Anticommuting sets for a compass model in a field on two triangles that share a side

Each site has a spin ½ with Pauli matrices X, Y, Z, and a string is a product of these. Enclose the lowest eigenvalue E₀ of
  (a) H = 2X₁X₂ + 2Z₁Z₃ + 4Y₂Y₃ + 3Z₂Z₄ + 3X₃X₄ − 2Y₁ − Y₂ − Y₃ − Y₄
  (b) H = −4Z₁Z₂ − 4X₁X₃ − 2Y₂Y₃ − 2X₂X₄ − 2Z₃Z₄ − 2X₁ − X₂ − X₃ − X₄

Bounds are rounded outwards (lower ones down, upper ones up). Percentages come from the rounded numbers as printed.

(a) Giving each term its own lowest eigenvalue, E₀ ≥ −19. These terms anticommute:
  X₁X₂ with Z₁Z₃, Y₂Y₃, Z₂Z₄, Y₁, Y₂
  Z₁Z₃ with Y₂Y₃, X₃X₄, Y₁, Y₃
  Y₂Y₃ with Z₂Z₄, X₃X₄
  Z₂Z₄ with X₃X₄, Y₂, Y₄
  X₃X₄ with Y₃, Y₄
A sum Σ aP of mutually anticommuting strings squares to Σ a², so it is at least −√(Σ a²). Splitting the terms into such groups,
  −2Y₁ + 2X₁X₂ + 2Z₁Z₃ ≥ −√(4 + 4 + 4) = −2√3
  4Y₂Y₃ + 3X₃X₄ + 3Z₂Z₄ ≥ −√(16 + 9 + 9) = −√34
  −Y₂ − Y₃ − Y₄ ≥ −3 (term by term)
and E₀ ≥ −3 − 2√3 − √34 ≥ −12.2951.

Putting a = ⟨P⟩ gives Σ⟨P⟩² ≤ 1 on any such set. These inequalities can be added with weights, even where the sets overlap. The weighted sets
  4 × {X₁X₂, Z₁Z₃, Y₁}
  1 × {Z₁Z₃, Y₂Y₃, X₃X₄}
  2 × {Z₁Z₃, X₃X₄, Y₃}
  1 × {X₁X₂, Y₂Y₃, Z₂Z₄}
  2 × {X₁X₂, Z₂Z₄, Y₂}
  6 × {Y₂Y₃, Z₂Z₄, X₃X₄}
  2 × {Z₂Z₄, X₃X₄, Y₄}
add up to 7⟨X₁X₂⟩² + 7⟨Z₁Z₃⟩² + 8⟨Y₂Y₃⟩² + 11⟨Z₂Z₄⟩² + 11⟨X₃X₄⟩² + 4⟨Y₁⟩² + 2⟨Y₂⟩² + 2⟨Y₃⟩² + 2⟨Y₄⟩² ≤ 18. By Cauchy–Schwarz, with each squared coupling divided by its coefficient in that sum,
  ⟨H⟩² ≤ 18·(4/7 + 4/7 + 16/8 + 9/11 + 9/11 + 4/4 + 1/2 + 1/2 + 1/2) = 10089/77,
so E₀ ≥ −11.4467.

For an upper bound, start from the state with Y₁ = Y₂ = Y₄ = 1, Y₃ = −1. With c = cos θ and s = sin θ, U = exp(iθG/2) has U†PU = cP + i·sPG if P anticommutes with G. Apply U in turn for
  G = X₃Z₄, c₁ = 4/5, s₁ = −3/5
  G = X₂Z₄, c₂ = 12/13, s₂ = 5/13
  G = X₁Z₃, c₃ = 12/13, s₃ = 5/13
  G = X₁Z₂, c₄ = 24/25, s₄ = −7/25
Only products of the fixed strings have nonzero means in the starting state, so ⟨X₁X₂⟩ = c₂s₄ = −84/325, ⟨Z₁Z₃⟩ = −s₃c₄ + s₁s₂c₃s₄ = −1308/4225, ⟨Y₂Y₃⟩ = −c₁c₂c₃c₄ = −13824/21125, ⟨Z₂Z₄⟩ = −s₂ = −5/13, ⟨X₃X₄⟩ = s₁c₂c₃ = −432/845, ⟨Y₁⟩ = c₃c₄ + s₁s₂s₃s₄ = 3849/4225, ⟨Y₂⟩ = c₂c₄ = 288/325, ⟨Y₃⟩ = −c₁c₃ = −48/65, ⟨Y₄⟩ = c₁c₂ = 48/65. This gives ⟨H⟩ = 2·(−84/325) + 2·(−1308/4225) + 4·(−13824/21125) + 3·(−5/13) + 3·(−432/845) − 2·(3849/4225) − 288/325 + 48/65 − 48/65 ≤ −9.1493.

Hence −11.4467 ≤ E₀ ≤ −9.1493, a gap of 25% of the trial energy's depth below the spectrum's mean (at 0). Numerically (uncertified) E₀ ≈ −9.3849, so the lower bound has 90% of the slack. In the numerical ground state the sets have Σ⟨P⟩² ≈ 0.99, 0.70, 0.33, 0.70, 0.33, 0.86, 0.96. Equality in the bound would need, among other things, ⟨Y₂⟩ ≈ 0.79, ⟨Y₃⟩ ≈ 0.79 and ⟨Y₂Y₃⟩ ≈ −0.79, where that state has 0.18, 0.18 and −0.64.

(b) Term by term, E₀ ≥ −19. These terms anticommute:
  Z₁Z₂ with X₁X₃, Y₂Y₃, X₂X₄, X₁, X₂
  X₁X₃ with Y₂Y₃, Z₃Z₄
  Y₂Y₃ with X₂X₄, Z₃Z₄, X₂, X₃
  X₂X₄ with Z₃Z₄
  Z₃Z₄ with X₃, X₄
Grouping the terms,
  −4Z₁Z₂ − 4X₁X₃ − 2Y₂Y₃ ≥ −√(16 + 16 + 4) = −6
  −2X₂X₄ − 2Z₃Z₄ ≥ −√(4 + 4) = −2√2
  −2X₁ − X₂ − X₃ − X₄ ≥ −5 (term by term)
and E₀ ≥ −11 − 2√2 ≥ −13.8285.

The weighted sets
  2 × {Z₁Z₂, X₁}
  4 × {Z₁Z₂, X₁X₃, Y₂Y₃}
  1 × {Z₁Z₂, Y₂Y₃, X₂}
  2 × {Y₂Y₃, X₂X₄, Z₃Z₄}
  1 × {Y₂Y₃, Z₃Z₄, X₃}
  1 × {Z₃Z₄, X₄}
add up to 7⟨Z₁Z₂⟩² + 4⟨X₁X₃⟩² + 8⟨Y₂Y₃⟩² + 2⟨X₂X₄⟩² + 4⟨Z₃Z₄⟩² + 2⟨X₁⟩² + ⟨X₂⟩² + ⟨X₃⟩² + ⟨X₄⟩² ≤ 11. By Cauchy–Schwarz,
  ⟨H⟩² ≤ 11·(16/7 + 16/4 + 4/8 + 4/2 + 4/4 + 4/2 + 1 + 1 + 1) = 2277/14,
so E₀ ≥ −12.7532.

For an upper bound, start from the state with X₁ = X₂ = X₃ = X₄ = 1. Apply U in turn for
  G = Z₁Y₂, c₁ = 12/13, s₁ = 5/13
  G = Z₃Y₄, c₂ = 24/25, s₂ = 7/25
  G = Z₂Y₃, c₃ = 40/41, s₃ = −9/41
Then ⟨Z₁Z₂⟩ = s₁ = 5/13, ⟨X₁X₃⟩ = ⟨X₂X₄⟩ = c₁c₂c₃ = 2304/2665, ⟨Y₂Y₃⟩ = −c₁s₃ = 108/533, ⟨Z₃Z₄⟩ = s₂c₃ = 56/205, ⟨X₁⟩ = c₁ = 12/13, ⟨X₂⟩ = c₁c₃ = 480/533, ⟨X₃⟩ = c₂c₃ = 192/205, ⟨X₄⟩ = c₂ = 24/25. This gives ⟨H⟩ = −4·(5/13) − 4·(2304/2665) − 2·(108/533) − 2·(2304/2665) − 2·(56/205) − 2·(12/13) − 480/533 − 192/205 − 24/25 ≤ −12.3206.

Hence −12.7532 ≤ E₀ ≤ −12.3206, a gap of 3.5% of the trial energy's depth below the spectrum's mean (at 0). Numerically E₀ ≈ −12.3636, so the lower bound has 90% of the slack. In the ground state the sets have Σ⟨P⟩² ≈ 0.99, 0.95, 0.99, 0.86, 0.99, 0.99. Equality in the bound would need, among other things, ⟨Z₁Z₂⟩ ≈ 0.49 and ⟨Z₃Z₄⟩ ≈ 0.43, where that state has 0.42 and 0.28.